Both bounds from the moments of r₁₂: masses 5 and 1 with the repulsion e^(−r/4)/(6r)

In the 3D continuum, two particles around a fixed centre have, in scaled units,
H = p₁²/10 + p₂²/2 − 1/r₁ − 1/r₂ + V, with V = e^(−r₁₂/4)/(6r₁₂).
Bound the lowest energy E.

Final and intermediate bounds are rounded outwards (lower ones down, upper ones up), with their terms rounded in the safe direction and Δ down. Gaps come from the printed bounds.

1. The bare state. Without V the ground state is φ = exp(−5r₁ − r₂), at −3, and the next level is 3/8 higher. That alone gives E ≥ −3. Convolving the two clouds gives u = r₁₂ the density −(625u/1728 − 625u²/144)e^(−2u) + (625u/1728 + 125u²/144)e^(−10u), so
⟨u⟩ = 3323/2160, ⟨u²⟩ = 3.12, ⟨u³⟩ = 28321/3600, ⟨u⁴⟩ = 23.736;
⟨ue^(u/4)⟩ ≈ 2.643003, ⟨u²e^(u/4)⟩ ≈ 6.115653, ⟨u³e^(u/4)⟩ ≈ 17.60437, ⟨u⁴e^(u/4)⟩ ≈ 60.65944, ⟨u⁵e^(u/4)⟩ ≈ 243.5008;
⟨e^(−u/4)/u⟩ ≈ 0.7401369, ⟨e^(−u/4)⟩ ≈ 0.6956888, ⟨ue^(−u/4)⟩ ≈ 0.9537423, ⟨u²e^(−u/4)⟩ ≈ 1.722115, ⟨u³e^(−u/4)⟩ ≈ 3.863875.

2. Lower bounds. For any f(u), write ⟨f⟩φ as fφ plus a part orthogonal to φ. A state's overlap with the first is limited by its ⟨V⟩, and with the second by its excitation energy, through Cauchy–Schwarz. So E ≥ −3 + Δ whenever 0 < Δ < 3/8 and ⟨f⟩²/Δ ≥ ⟨f²/V⟩ + Var f/(3/8 − Δ).
f = 1 is Bazley's choice: ⟨1/V⟩ ≤ 15.859 allows Δ = 0.06305, so E ≥ −2.93695.
f = 1 − 0.24u: f² = 1 − 0.48u + 0.0576u², ⟨f⟩ ≥ 0.63077, ⟨f²/V⟩ ≤ 4.3291 and Var f ≤ 0.04339. As 0.63077²/0.08879 ≥ 4.3291 + 0.04339/(3/8 − 0.08879), E ≥ −2.91121.
f = 1 − 0.44u + 0.05u²: f² = 1 − 0.88u + 0.2936u² − 0.044u³ + 0.0025u⁴, ⟨f⟩ ≥ 0.47909, ⟨f²/V⟩ ≤ 2.2177 and Var f ≤ 0.04589. As 0.47909²/0.09634 ≥ 2.2177 + 0.04589/(3/8 − 0.09634), E ≥ −2.90366.

3. Upper bounds. The trial state g(u)φ lies ⟨0.6g′² + Vg²⟩/⟨g²⟩ above −3.
g = 1: E ≤ −3 + 0.12336 = −2.87664.
g = 1 + 0.15u: g² = 1 + 0.3u + 0.0225u² and g′² = 0.0225, so E ≤ −3 + (0.0135 + 0.16172)/1.5317 ≤ −2.88560.
A quadratic term would gain less than 0.0002 (uncertified).

Result: −2.90366 ≤ E ≤ −2.88560. Relative to the trial energy's rise above step 1, 0.1144, the gaps are 44.9% (constant f), 22.4% (linear f) and 15.8% (quadratic f).

Second case. Two particles around a fixed centre have, in scaled units,
H = p₁²/10 + p₂²/2 − 1/r₁ − 1/r₂ + V, with V = e^(−r₁₂/4)/(10r₁₂).

1. The bare state. Without V the ground state is φ = exp(−5r₁ − r₂), at −3, and the next level is 3/8 higher. That alone gives E ≥ −3. Convolving the two clouds gives u = r₁₂ the density −(625u/1728 − 625u²/144)e^(−2u) + (625u/1728 + 125u²/144)e^(−10u), so
⟨u⟩ = 3323/2160, ⟨u²⟩ = 3.12, ⟨u³⟩ = 28321/3600, ⟨u⁴⟩ = 23.736;
⟨ue^(u/4)⟩ ≈ 2.6430030, ⟨u²e^(u/4)⟩ ≈ 6.1156535, ⟨u³e^(u/4)⟩ ≈ 17.604374, ⟨u⁴e^(u/4)⟩ ≈ 60.659442, ⟨u⁵e^(u/4)⟩ ≈ 243.50083;
⟨e^(−u/4)/u⟩ ≈ 0.74013688, ⟨e^(−u/4)⟩ ≈ 0.69568882, ⟨ue^(−u/4)⟩ ≈ 0.95374227, ⟨u²e^(−u/4)⟩ ≈ 1.7221147, ⟨u³e^(−u/4)⟩ ≈ 3.8638755.

2. Lower bounds. Now E ≥ −3 + Δ whenever 0 < Δ < 3/8 and ⟨f⟩²/Δ ≥ ⟨f²/V⟩ + Var f/(3/8 − Δ).
f = 1 is Bazley's choice: ⟨1/V⟩ ≤ 26.431 allows Δ = 0.03783, so E ≥ −2.96217.
f = 1 − 0.24u: f² = 1 − 0.48u + 0.0576u², ⟨f⟩ ≥ 0.63077, ⟨f²/V⟩ ≤ 7.2151 and Var f ≤ 0.04339. As 0.63077²/0.05412 ≥ 7.2151 + 0.04339/(3/8 − 0.05412), E ≥ −2.94588.
f = 1 − 0.46u + 0.053u²: f² = 1 − 0.92u + 0.3176u² − 0.04876u³ + 0.002809u⁴, ⟨f⟩ ≥ 0.45768, ⟨f²/V⟩ ≤ 3.3400 and Var f ≤ 0.04917. As 0.45768²/0.05991 ≥ 3.3400 + 0.04917/(3/8 − 0.05991), E ≥ −2.94009.

3. Upper bounds. The trial state g(u)φ lies ⟨0.6g′² + Vg²⟩/⟨g²⟩ above −3.
g = 1: E ≤ −3 + 0.074014 ≤ −2.92598.
g = 1 + 0.08u: g² = 1 + 0.16u + 0.0064u² and g′² = 0.0064, so E ≤ −3 + (0.00384 + 0.085756)/1.2661 ≤ −2.92923.
A quadratic term would gain less than 0.0002 (uncertified).

Result: −2.94009 ≤ E ≤ −2.92923. Relative to the trial energy's rise above step 1, 0.07077, the gaps are 46.5% (constant f), 23.5% (linear f) and 15.3% (quadratic f).

Third case. Two particles around a fixed centre have, in scaled units,
H = p₁²/10 + p₂²/2 − 1/r₁ − 1/r₂ + V, with V = e^(−r₁₂/4)/(20r₁₂).

1. The bare state. Without V the ground state is φ = exp(−5r₁ − r₂), at −3, and the next level is 3/8 higher. That alone gives E ≥ −3. Convolving the two clouds gives u = r₁₂ the density −(625u/1728 − 625u²/144)e^(−2u) + (625u/1728 + 125u²/144)e^(−10u), so
⟨u⟩ = 3323/2160, ⟨u²⟩ = 3.12, ⟨u³⟩ = 28321/3600, ⟨u⁴⟩ = 23.736;
⟨ue^(u/4)⟩ ≈ 2.643003, ⟨u²e^(u/4)⟩ ≈ 6.115653, ⟨u³e^(u/4)⟩ ≈ 17.60437, ⟨u⁴e^(u/4)⟩ ≈ 60.65944, ⟨u⁵e^(u/4)⟩ ≈ 243.5008;
⟨e^(−u/4)/u⟩ ≈ 0.7401369, ⟨e^(−u/4)⟩ ≈ 0.6956888, ⟨ue^(−u/4)⟩ ≈ 0.9537423, ⟨u²e^(−u/4)⟩ ≈ 1.722115, ⟨u³e^(−u/4)⟩ ≈ 3.863875.

2. Lower bounds. Now E ≥ −3 + Δ whenever 0 < Δ < 3/8 and ⟨f⟩²/Δ ≥ ⟨f²/V⟩ + Var f/(3/8 − Δ).
f = 1 is Bazley's choice: ⟨1/V⟩ ≤ 52.861 allows Δ = 0.01891, so E ≥ −2.98109.
f = 1 − 0.25u: f² = 1 − 0.5u + 0.0625u², ⟨f⟩ ≥ 0.61539, ⟨f²/V⟩ ≤ 13.709 and Var f ≤ 0.04708. As 0.61539²/0.02735 ≥ 13.709 + 0.04708/(3/8 − 0.02735), E ≥ −2.97265.
f = 1 − 0.47u + 0.055u²: f² = 1 − 0.94u + 0.3309u² − 0.0517u³ + 0.003025u⁴, ⟨f⟩ ≥ 0.44853, ⟨f²/V⟩ ≤ 6.4015 and Var f ≤ 0.05019. As 0.44853²/0.03072 ≥ 6.4015 + 0.05019/(3/8 − 0.03072), E ≥ −2.96928.

3. Upper bounds. The trial state g(u)φ lies ⟨0.6g′² + Vg²⟩/⟨g²⟩ above −3.
g = 1: E ≤ −3 + 0.037007 ≤ −2.96299.
g = 1 + 0.04u: g² = 1 + 0.08u + 0.0016u² and g′² = 0.0016, so E ≤ −3 + (0.00096 + 0.039866)/1.1280 ≤ −2.96380.
A quadratic term would gain less than 0.00006 (uncertified).

Result: −2.96928 ≤ E ≤ −2.96380. Relative to the trial energy's rise above step 1, 0.0362, the gaps are 47.8% (constant f), 24.4% (linear f) and 15.1% (quadratic f).